Consistent marginals for the spin-(½, ½, 1) Heisenberg AB₂ chain

Each cell n ∈ ℤ has spins aₙ, bₙ and cₙ of lengths ½, ½ and 1 (ħ = 1), and

H = Σₙ [aₙ·bₙ + aₙ·cₙ + bₙ·aₙ₊₁ + cₙ·aₙ₊₁].

Bound the ground-state energy per cell, e, by requiring a cluster's density matrix to look translation invariant.

Gaps and percentages come from the printed, rounded numbers, unless stated otherwise.

On the consecutive sites c₁, a₂, b₂, c₂, a₃, b₃, c₃ (written c₁…c₃), sharing each term equally among its copies gives

K = (1/2) (a₂·b₂ + a₃·b₃ + a₂·c₂ + a₃·c₃ + c₁·a₂ + c₂·a₃) + b₂·a₃,

whose translates add up to H. The lowest sectors of K begin at −1.749 for total spin 1 (30 multiplets), −1.909 for 2 (29) and −2.05282 for 3 (17). So e ≥ −2.0529 (bounds are verified and rounded outwards). Averaged over translations, the true state has the same reduced density matrix (marginal) on c₁…c₂ and c₂…c₃, and minimizing ⟨K⟩ under that condition raises the bound to −1.9856. To see what matters, each row below requires one more operator to have the same mean on all its copies in the cluster. Each was picked for its gain and simplicity, from up to 13 tried at that step.

operator | copies' means in the previous optimal density matrix | e ≥ | part of the full gain so far | lost if only this row is dropped (from unrounded values)
{cₙ·cₙ₊₁, cₙ₊₁·aₙ₊₁} (anticommutator) | −1.40, −1.15 | −2.0337 | 29% | under 0.1%
{aₙ·cₙ, cₙ·bₙ} (anticommutator) | −0.68, −0.59 | −2.0285 | 36% | 0.8%
cₙ·aₙ₊₁ | −0.72, −0.61 | −2.0129 | 59% | 41%
aₙ·cₙ | −0.74, −0.61 | −1.9979 | 82% | 26%
{bₙ₊₁·cₙ, cₙ·cₙ₊₁} (anticommutator) | 0.899, 0.979 | −1.9927 | 89% | 4%
cₙ·cₙ₊₁ | 0.914, 0.975 | −1.9892 | 95% | 9%
aₙ·bₙ | −0.344, −0.318 | −1.9857 | 99.9% | 5%

The multipliers of these conditions add terms that cancel between translates. Rounded, they give the certificate

K′ = 0.1 a₂·b₂ + 0.9 a₃·b₃ + 0.05 a₂·c₂ + 0.95 a₃·c₃ + b₂·a₃ + c₂·a₃ − 0.05 {a₂·c₂, c₂·b₂} + 0.05 {a₃·c₃, c₃·b₃} − 0.2 {b₂·c₁, c₁·c₂} + 0.2 {b₃·c₂, c₂·c₃} − 0.1 c₁·c₂ + 0.1 c₂·c₃.

The multiplier of {cₙ·cₙ₊₁, cₙ₊₁·aₙ₊₁} rounds to zero. The lowest sectors of K′ begin at −1.968 for total spin 0, −1.9878 for 1, −1.960 for 2 and −1.987 for 3. So e ≥ −1.9878. The last row's −1.9857 uses the multipliers before rounding, and the full −1.9856 uses all the conditions, in separate certificates.

Matrix-product states of bond dimension χ give e ≤ −1.889 (χ = 2), −1.9671 (χ = 4) and −1.9672 (χ = 8 to 32). The best product state found has −1.5000, so the correlation energy is about 0.4672. The table's three lower bounds impose no condition, equal means for the terms of H, and equal marginals. The gap from the third to −1.9672 is given relative to the correlation energy.

best cluster tried of each length | states | no condition | terms of H | marginals | gap | time
a₁…a₂ | 24 | −2.5 | −2.5 | −2.5 | 114% | 0.4 s
b₁…c₂ | 72 | −2 | −2 | −2 | 7.0% | 0.07 s
a₁…c₂ | 144 | −2.136 | −2 | −2 | 7.0% | 0.1 s
c₁…c₃ | 432 | −2.0529 | −1.997 | −1.9856 | 3.9% | 0.2 s
c₁…a₄ | 864 | −2.118 | −1.997 | −1.979 | 2.5% | 0.2 s
a₁…c₃ | 1728 | −2.069 | −1.983 | −1.9716 | 0.94% | 0.4 s
c₁…c₄ | 5184 | −2.015 | −1.982 | −1.9684 | 0.26% | 7 s

Hence −1.9684 ≤ e ≤ −1.9672. The lower bound comes from the marginals on c₁…c₄, by a separate certificate that is not printed. On c₁…c₄, operators outside H close 92% of the gap left at −1.982.

uncertified mean | optimum on 7 spins | on 10 | trial state
aₙ·bₙ | −0.330 | −0.328 | −0.328
aₙ·cₙ | −0.675 | −0.656 | −0.656
bₙ·aₙ₊₁ | −0.328 | −0.328 | −0.328
cₙ·aₙ₊₁ | −0.652 | −0.656 | −0.656
{cₙ·cₙ₊₁, cₙ₊₁·aₙ₊₁} | −1.298 | −1.261 | −1.257
{aₙ·cₙ, cₙ·bₙ} | −0.667 | −0.656 | −0.656
{bₙ₊₁·cₙ, cₙ·cₙ₊₁} | 0.961 | 0.932 | 0.928
cₙ·cₙ₊₁ | 0.963 | 0.929 | 0.925